Proving the ground-state spin of a ligand-centred triangle of ions of spin 3/2, 1/2 and 1/2 as the hopping varies

The cluster has seven orbitals and nine electrons, with model parameters in eV:
- ion A: orbitals d₁, d₂ and d₃ at ε = −12; U = 6, J = 1
- ions B and C: orbital d₁ at ε = −4; U = 6
- ligand L: orbitals x and y at ε = 0; no interaction
Each atom has Σ εᵢnᵢ + U Σ nᵢ↑nᵢ↓, plus Kanamori's (U − 5J/2)nᵢnⱼ − 2J Sᵢ·Sⱼ + J(c†ᵢ↑c†ᵢ↓cⱼ↓cⱼ↑ + h.c.) for each pair of its orbitals. The hopping −t Σσ (c†ᵢσ cⱼσ + h.c.) has t = 1.2 for A(d₁)–L(x); t = −0.6 for B(d₁)–L(x) and C(d₁)–L(x); t = 1.04 for B(d₁)–L(y); t = −1.04 for C(d₁)–L(y).

Let H(λ) be this Hamiltonian with every hopping multiplied by λ. E(S) is the finite model's lowest energy with nine electrons and total spin S. Which spin is lowest at each point of 1.2 ≤ λ ≤ 2.4?

Lower bounds are rounded down, intervals where the spin is proved are rounded inwards, and those that contain a crossing outwards. Percentages come from the printed intervals.

Values on a grid prove nothing in between, but each E is a minimum of functions linear in λ, and so is concave. It therefore lies above the chord through any two lower bounds, between their points, and below the straight line ⟨H(λ)⟩ of any one trial state, whose slope is that state's hopping energy per unit λ. The lower bounds below come from verified Cholesky factorizations (the numbers of multiplets are 490 for S = 1/2 and 224 for S = 3/2; 0.4 s in all), and the lines from the lowest state at each point, rounded upwards.

λ | E(1/2) ≥ | line above E(1/2) | E(3/2) ≥ | line above E(3/2) | other spins ≥
1.2 | −37.3892 | −33.4427 − 3.2886λ | −37.4618 | −33.3239 − 3.4481λ | −37.0560
1.5 | −38.4243 | −33.0367 − 3.5916λ | −38.5474 | −32.901 − 3.7642λ | −37.8430
1.8 | −39.6830 | −30.2716 − 5.2285λ | −39.7083 | −32.5817 − 3.9591λ | −38.6582
1.82 | −39.7877 | −30.2513 − 5.2397λ | −39.7876 | −32.5636 − 3.9691λ | −38.7132
2.4 | −42.9020 | −29.765 − 5.4737λ | −42.1531 | −32.1648 − 4.1617λ | −40.3351

The lines above E(3/2) from λ = 1.5 and 1.8 meet at λ ≈ 1.63828, at a height of −39.0678. The nearest rival chord, under E(1/2), is at −39.0045 there and clears both ends too, so S = 3/2 on that whole interval. Between λ = 1.5 and 1.8, the chord under E(1/2) minus the line −32.901 − 3.7642λ above E(3/2) goes from 0.1230 to −0.00644, which gives S = 3/2 from 1.5 up to 1.785. Between λ = 2.4 and 1.82, the chord under E(3/2) minus the line −29.765 − 5.4737λ above E(1/2) goes from 0.74878 to −0.060466, which gives S = 1/2 from 2.4 down to 1.864. The points were chosen one at a time, each near the middle of a long stretch that was still open. Using every interval's chords and the lines from its two ends, they decide this much:

point added | proved | share of the range left open
1.2 and 2.4 | S = 3/2 on (1.2, 1.26); S = 1/2 on (1.93, 2.4) | 56%
1.5 | S = 3/2 on (1.2, 1.6); S = 1/2 on (1.89, 2.4) | 24%
1.8 | S = 3/2 on (1.2, 1.8178); S = 1/2 on (1.8221, 2.4) | 0.36%
1.82 | S = 3/2 on (1.2, 1.81973); S = 1/2 on (1.82004, 2.4) | 0.026%

The quartet and the doublet cross somewhere in 1.81973 ≤ λ ≤ 1.82004. At λ = 1.82 their lines' slopes are −3.9691 and −5.2397, so raising λ favours the doublet.